Ground-state bootstrap of two coupled Kerr oscillators and one linear mode with two-photon driving

Bosonic modes a, b and c have, with no cut-off on the number of quanta,
  H = a†²a² + a†a − 2(a†² + a²) + b†²b² + b†b − 2(b†² + b²) + 2c†c + 0.5(a†b + b†a) + 0.5(b†c + c†b).
Bound its lowest eigenvalue E₀ on both sides.

Bounds, including derived ones, are rounded outwards (lower ones down, upper ones up). Widths and growth factors come from the printed numbers, and keep two significant digits.

Means are taken in a ground state, averaged over (a, b, c) → (−a, −b, −c) and complex conjugation, so they are real. The equations of motion are
  [a, H] = 2a†a² − 4a† + a + 0.5b
  [b, H] = 2b†b² + 0.5a − 4b† + b + 0.5c
  [c, H] = 0.5b + 2c
Stationarity, ⟨[O, H]⟩ = 0, gives
  O = a²: 4⟨a†a³⟩ + 4⟨a²⟩ − 8⟨a†a⟩ + ⟨ab⟩ − 4 = 0
  O = a†b: −2⟨a†b†a²⟩ + 2⟨b†²ab⟩ + 0.5⟨a†a⟩ + 0.5⟨c†a⟩ − 0.5⟨b†b⟩ = 0
  O = ab: 2⟨a†a²b⟩ + 2⟨b†ab²⟩ + 0.5⟨a²⟩ + 2⟨ab⟩ − 8⟨b†a⟩ + 0.5⟨ac⟩ + 0.5⟨b²⟩ = 0
  O = b²: 4⟨b†b³⟩ + ⟨ab⟩ + 4⟨b²⟩ − 8⟨b†b⟩ + ⟨bc⟩ − 4 = 0
  O = c²: ⟨bc⟩ + 4⟨c²⟩ = 0
No operator lowers the ground energy, so ⟨O†[H, O]⟩ ≥ 0:
  O = a: −2⟨a†²a²⟩ + 4⟨a²⟩ − ⟨a†a⟩ − 0.5⟨b†a⟩ ≥ 0
  O = a†: 2⟨a†²a²⟩ − 4⟨a²⟩ + 5⟨a†a⟩ + 0.5⟨b†a⟩ + 1 ≥ 0
  O = b: −2⟨b†²b²⟩ − 0.5⟨b†a⟩ + 4⟨b²⟩ − ⟨b†b⟩ − 0.5⟨c†b⟩ ≥ 0
  O = b†: 2⟨b†²b²⟩ + 0.5⟨b†a⟩ − 4⟨b²⟩ + 5⟨b†b⟩ + 0.5⟨c†b⟩ + 1 ≥ 0
  O = a†a: 8⟨a²⟩ − 0.5⟨b†a⟩ ≥ 0
  O = a†b: 2⟨a†²b†a²b⟩ − 2⟨a†b†²ab²⟩ − 0.5⟨a†b†a²⟩ − 4⟨b†a²b⟩ + 4⟨a†ab²⟩ + 4⟨a†b†ab⟩ − 0.5⟨a†c†ab⟩ + 0.5⟨b†²ab⟩ − 2⟨b†²b²⟩ − 0.5⟨b†a⟩ + 4⟨b²⟩ − 0.5⟨c†b⟩ ≥ 0

For a short certificate, H equals −6.6 + Σ v†Gv, where the positive pivots of G's Gaussian elimination show that it is a sum of squares:
  v = (b², a², 1), G = [1, 0, −1.808; 0, 1, −1.76; −1.808, −1.76, 6.3803], pivots ≈ 1.0, 1.0, 0.014
    v†Gv = a†²a² + b†²b² − 1.76(a†² + a²) − 1.808(b†² + b²) + 6.3803
  v = (c, c†, b, a, b†, a†), G = [1.9927, 0, 0.522, −0.019, −0.037, 0.012; 0, 0.0073, 0.037, −0.012, −0.022, 0.019; 0.522, 0.037, 0.9006, 0.571, −0.192, −0.018; −0.019, −0.012, 0.571, 0.887, 0.018, −0.24; −0.037, −0.022, −0.192, 0.018, 0.0994, −0.071; 0.012, 0.019, −0.018, −0.24, −0.071, 0.113], pivots ≈ 2.0, 0.0073, 0.58, 0.16, 0.0019, 0.0011
    v†Gv = −0.24(a†² + a²) + a†a + 0.5(a†b + b†a) − 0.192(b†² + b²) + b†b + 0.5(b†c + c†b) + 2c†c + 0.2197
So E₀ ≥ −6.6.

By themselves, squares O†O with O above weight 2 add nothing, since their leading terms can't cancel. They count in the rows that impose both ⟨O†O⟩ ≥ 0 and ⟨O†[H, O]⟩ ≥ 0. The weights are 1 for a and b and 2 for c. The table has the least and greatest ⟨H⟩ that the constraints allow, for all O up to a weight, from exactly checked semidefinite duals. The width between them is relative to 0.0222, the best upper bound's gain over the best coherent state, whose energy is about −6.3474.

constraints | free moments | lower | upper | width | seconds
squares only | 31 | −6.5781 | none | — | 0.04
both, weight 2 | 44 | −6.5781 | −3.1187 | 160 | 0.09
both, weight 3 | 143 | −6.3772 | −5.9772 | 18 | 3
both, weight 4 | 353 | −6.369634 | −6.3639 | 0.26 | 51

A trial state with 18 oscillator states a mode gives E₀ ≤ −6.369605. With constraints left out at weight 3, each bound's distance from the opposite end of the best interval, [−6.369634, −6.369605], grows by the factor in brackets:

restriction | lower | upper
O above weight 2 only annihilates | −6.5629 (×25) | −3.6035 (×7.0)
O above weight 2 has at most one creation operator | −6.3915 (×2.9) | −5.0863 (×3.3)
no O above weight 2 mixes modes | −6.3969 (×3.6) | −4.6514 (×4.4)
⟨O†[H, O]⟩ ≥ 0 only to weight 2, stationarity kept | −6.3773 (×1.0) | −5.4178 (×2.4)
⟨O†O⟩ only to weight 2 | −6.4086 (×5.1) | −4.1369 (×5.7)

With ⟨H⟩ at most the trial state's energy, the constraints bound other means, beside uncertified values.

mean of | certified at weight 3 | an optimum with squares only
a†a | [1.668, 1.705] | 1.47
b†b | [1.730, 1.770] | 1.52
c†c | [0.1052, 0.1105] | 0.089
a†²a² | [3.031, 3.075] | 3.10
a†² + a² | [3.473, 3.503] | 3.52
a†b + b†a | [−3.468, −3.376] | −2.94
a†b† + ab | [−3.482, −3.413] | −3.25
a†b†ab | [2.960, 3.040] | 3.05

The best coherent state, rounded to a = −1.3, b = 1.3 and c = −0.3, gives E₀ ≤ −6.3278. The ratio ⟨a†²a²⟩/⟨a†a⟩² is in [1.042, 1.106], so the quanta are bunched. The variance of i(a† − a) is in [0.83, 0.94], below the vacuum's 1.